Lower bounds from spin-reflection positivity for m-divinylbenzene in the Pariser–Parr–Pople model

The molecule is C₁₀H₁₀, with the SMILES C=Cc1cccc(C=C)c1. Its 10 carbons, numbered in that order, have one π orbital each, and the 10 bonds are 1–2–…–9, 3–10 and 7–10. The Hamiltonian is H = −Σ tᵢⱼhᵢⱼ + U Σ nᵢ↑nᵢ↓ + Σ Vᵢⱼ(nᵢ − 1)(nⱼ − 1), where hᵢⱼ = Σσ (c†ᵢσ cⱼσ + h.c.) hops along a bond. The hopping tᵢⱼ is 2.6 eV on 1–2 and 8–9, 2.2 eV on 2–3 and 7–8, and 2.4 eV on the other bonds, with U = 11.13 eV. The geometry is idealized as flat, with bonds of 1.4 Å, regular rings, radial bonds from the rings and 120° angles in the chains; 1–2–3–10 and 10–7–8–9 are trans. The last sum has each pair of atoms once. At r Å apart, Vᵢⱼ is the Mataga–Nishimoto form U/(1 + Ur/14.4) rounded to 0.01 eV, which at the shortest distances gives 5.35 eV at 1.40 Å, 3.87 eV at 2.425 Å and 3.52 eV at 2.80 Å.

E(M) is the lowest energy of this finite lattice model with 10 π electrons and Sᶻ = M, that is, with total spin at least M. We certify these energies and the spin gap.

Bounds are rounded outwards (lower ones down, upper ones up), unless marked ≈. Differences and percentages come from the printed numbers, and errors marked < are rounded up.

Atoms 1, 3, 5, 7 and 9 form one sublattice, against five in the other, and we start from half the difference, M = 0. Exchange particles and holes for the down spins, with a sign on one sublattice. A state becomes a 252×252 matrix W, indexed by the occupations a of five up electrons and b of five down holes. H acts as L(W) = TW + WT + D∘W, where T is the spinless hopping, ∘ multiplies entries, and D(a, b) = ½Σᵢⱼ Vᵢⱼ(aᵢ − bᵢ)(aⱼ − bⱼ) with Vᵢᵢ = 11.13 eV. Moving one electron from atom 1 to 2 costs D = 11.13 − 5.35 = 5.78 eV. The matrix V has no eigenvalue below 4.53 eV, so the cross term −a·Vb is minus a Gram matrix.

Replacing a Hermitian W by |W| can't raise that term and changes no other, so some lowest state has W₀ ⪰ 0 (Lieb). If W ≻ 0 and L(W) ⪰ eW, then E(0) tr(W₀W) = tr(W₀L(W)) ≥ e tr(W₀W). This matrix form of Barta's bound needs only 252×252 factorizations for 63,504 amplitudes. The Hückel levels are ±5.269, ±3.836, ±3.013, ±1.887 and ±1.627 eV. W = 1 has L(W) = 2T, so the lowest five give e ≈ 2×(−15.632) = −31.264 eV. The best determinant found gives −16.56368 eV and a converged Lanczos vector −19.15188 eV. Errors below are measured from the latter, as shares of the correlation energy between the two, 2.58820 eV.

The matrix exp(−βT) is a projected spin-density-wave state, and multiplying its entries by exp(−gD), a Jastrow factor, keeps it positive (β and g are in 1/eV). With tr W² = 1 and δ = 10⁻⁷ added to the diagonal, the largest e and the Rayleigh quotient bracket E(0) (a dash is below −100):

β | g = 0 | g = 0.02 | g = 0.05 | g = 0.07 | g = 0.1
0.15 | [−22.7, −13.4] | [−23.3, −12.6] | [−24.1, −11.3] | [−24.7, −10.4] | [−25.5, −9.1]
0.3 | [−64, −17.1] | [−25.3, −17.1] | [−20.9, −16.5] | [−21.5, −15.8] | [−22.4, −14.6]
0.4 | [–, −17.5] | [−56, −17.9] | [−20.2, −17.9] | [−20.4, −17.6] | [−21.4, −16.6]
0.7 | [–, −16.9] | [–, −17.9] | [−40, −18.79] | [−24.8, −18.98] | [−23.5, −18.72]
1.5 | [–, −16.2] | [–, −17.3] | [−71, −18.51] | [−55, −18.87] | [−42, −18.88]
3 | [–, −16.2] | [–, −17.3] | [–, −18.48] | [–, −18.85] | [–, −18.87]

The best lower bound here, at β = 0.4 and g = 0.05, errs by 40%, and the best upper bound, at β = 0.7 and g = 0.07, by 6.6%. Lanczos vectors grown from W = 1 needn't be positive, so δ is tuned for their lower bounds.

steps | least eigenvalue of W | δ | E(0) ≥ | error | E(0) ≤ | error
4 | −0.04 | 0.1 | −23.33 | 161% | −15.446 | 143%
8 | −0.008 | 0.1 | −21.62 | 95% | −18.976 | 6.8%
12 | −5×10⁻⁴ | 0.01 | −21.24 | 81% | −19.1492 | 0.10%
16 | −5×10⁻⁵ | 3×10⁻⁴ | −19.73 | 22% | −19.15184 | 0.0015%
24 | −9×10⁻⁹ | 10⁻⁵ | −19.186 | 1.3% | −19.15188 | <0.0004%

After 62 Lanczos steps, W's eigenvalues begin 0.877, 0.247, 0.219, 0.192 and 0.121. With δ = 10⁻⁹ it proves −19.15189 ≤ E(0) ≤ −19.15188 eV, in 0.5 s. Other sectors go the same way.

M | size of W | free electrons | E(M) ≥ | E(M) ≤ | E(M) − E(M − 1)
0 | 252 | −31.264 | −19.1519 | −19.1518 | –
1 | 210 | −28.010 | −16.9555 | −16.9554 | [2.1963, 2.1965]
2 | 120 | −24.236 | −14.3939 | −14.3938 | [2.5615, 2.5617]
3 | 45 | −18.210 | −10.7786 | −10.7785 | [3.6152, 3.6154]
4 | 10 | −10.538 | −6.0011 | −6.0010 | [4.7774, 4.7776]
5 | 1 | 0.000 | 0.0000 | 0.0000 | [6.0010, 6.0011]

So the ground state is a singlet, and the lowest state of higher spin is 2.1963 to 2.1965 eV above it, against 3.254 eV for free electrons.